A one-dimensional mixture of two Bose gases and one Fermi gas with contact repulsion

Spinless particles fill an infinite line, with ħ = 1, total density 1 and pair potentials λc δ(x − x′). We bound the ground-state energy per particle, E, at λ = 0.05, 0.1, 0.5 and 5.

Species | Density | Mass | c with A | c with B | c with C
A (boson) | 0.2 | 1 | 5 | 4 | 1
B (boson) | 0.7 | 1.25 | 4 | 5 | 1
C (fermion) | 0.1 | 1.25 | 1 | 1 | –

Bounds on E and e(γ) are rounded outwards (lower ones down, upper ones up). Gaps come from the printed numbers.

A Lieb–Liniger gas of density n, inverse mass μ and coupling g has the energy density μn³e(γ)/2, with γ = g/(μn). Here e rises from γ at weak coupling to π²/3, and is enclosed from its integral equation, at the unrounded γ. The lowest state of any symmetry is bosonic, so this is a lower bound for any set of species that share μ and g. Split H into such pieces, where the μ's of those that hold a species add to at most its 1/mass, and the g's of those that hold a pair to at most its λc. The pieces' energies add to a lower bound. Like fermions never meet, so their coupling counts as ∞.

λ | Piece | n | μ | g | γ | e(γ) ≥ | Energy
0.05 | ABC | 1 | 0.17 | 0.05 | 0.294 | 0.2319 | 0.019712
0.05 | AB | 0.9 | 0.5 | 0.15 | 0.333 | 0.2588 | 0.047166
0.05 | A | 0.2 | 0.33 | 0.05 | 0.758 | 0.5143 | 0.000679
0.05 | B | 0.7 | 0.13 | 0.05 | 0.549 | 0.3959 | 0.008827
0.05 | C | 0.1 | 0.63 | ∞ | ∞ | 3.289 | 0.001036
So E ≥ 0.07742.
0.1 | ABC | 1 | 0.18 | 0.1 | 0.556 | 0.3995 | 0.03596
0.1 | AB | 0.9 | 0.49 | 0.3 | 0.680 | 0.4717 | 0.08425
0.1 | A | 0.2 | 0.33 | 0.1 | 1.52 | 0.8684 | 0.00115
0.1 | B | 0.7 | 0.13 | 0.1 | 1.10 | 0.6866 | 0.01531
0.1 | C | 0.1 | 0.62 | ∞ | ∞ | 3.289 | 0.00102
So E ≥ 0.1376.
0.5 | ABC | 1 | 0.2 | 0.5 | 2.50 | 1.211 | 0.1211
0.5 | AB | 0.9 | 0.5 | 1.5 | 3.33 | 1.435 | 0.2615
0.5 | A | 0.2 | 0.3 | 0.5 | 8.33 | 2.177 | 0.0026
0.5 | B | 0.7 | 0.1 | 0.5 | 7.14 | 2.058 | 0.0353
0.5 | C | 0.1 | 0.6 | ∞ | ∞ | 3.289 | 0.0010
So E ≥ 0.421.
5 | ABC | 1 | 0.36 | 5 | 13.9 | 2.526 | 0.4547
5 | AB | 0.9 | 0.438 | 15 | 38.1 | 2.970 | 0.4742
5 | A | 0.2 | 0.202 | 5 | 124 | 3.186 | 0.0026
5 | B | 0.7 | 0.002 | 5 | 3570 | 3.286 | 0.0011
5 | C | 0.1 | 0.44 | ∞ | ∞ | 3.289 | 0.0007
So E ≥ 0.933.

From above, a group of species shares one Lieb–Liniger wavefunction, with μ averaged over its particles and g over its pairs. Groups that overlap are independent, and add the mean field λc n n′ for each two of their species. Separate domains divide the line; n is then the density inside one, and its energy is weighted by its share.

λ | Group | Domain (share) | n | μ | g | γ | e(γ) ≤ | Energy
0.05 | AB | 1 (1) | 0.9 | 38/45 | 377/1620 | 0.306 | 0.24035 | 0.073980
0.05 | C | 1 (1) | 0.1 | 0.8 | ∞ | ∞ | 3.2899 | 0.001316
Mean field adds 0.004500, so E ≤ 0.07980.
0.1 | AB | 1 (1) | 0.9 | 38/45 | 377/810 | 0.612 | 0.4331 | 0.13331
0.1 | C | 1 (1) | 0.1 | 0.8 | ∞ | ∞ | 3.290 | 0.00132
Mean field adds 0.00900, so E ≤ 0.1437.
0.5 | AB | 1 (1) | 0.9 | 38/45 | 377/162 | 3.06 | 1.369 | 0.4214
0.5 | C | 1 (1) | 0.1 | 0.8 | ∞ | ∞ | 3.290 | 0.0013
Mean field adds 0.0450, so E ≤ 0.468.
5 | AB | 1 (0.9) | 1 | 38/45 | 1885/81 | 27.6 | 2.863 | 1.0879
5 | C | 2 (0.1) | 1 | 0.8 | ∞ | ∞ | 3.290 | 0.1316
So E ≤ 1.220.

Method | λ = 0.05 | λ = 0.1 | λ = 0.5 | λ = 5
E ≥, pieces of one species (0.03 s per λ) | 0.04997 | 0.0864 | 0.240 | 0.427
E ≥, pieces of up to two species (0.06 s) | 0.07698 | 0.1369 | 0.414 | 0.844
E ≥, pieces of up to three species (0.07 s) | 0.07742 | 0.1376 | 0.421 | 0.933
E ≤, all independent | 0.08248 | 0.1516 | 0.566 | 3.678
E ≤, one group | 1.38175 | 1.3818 | 1.382 | 1.382
E ≤, all apart | 0.12969 | 0.2162 | 0.610 | 1.226
E ≤, best grouping | 0.07980 | 0.1437 | 0.468 | 1.220
best gap/upper bound | 3.0% | 4.2% | 10% | 24%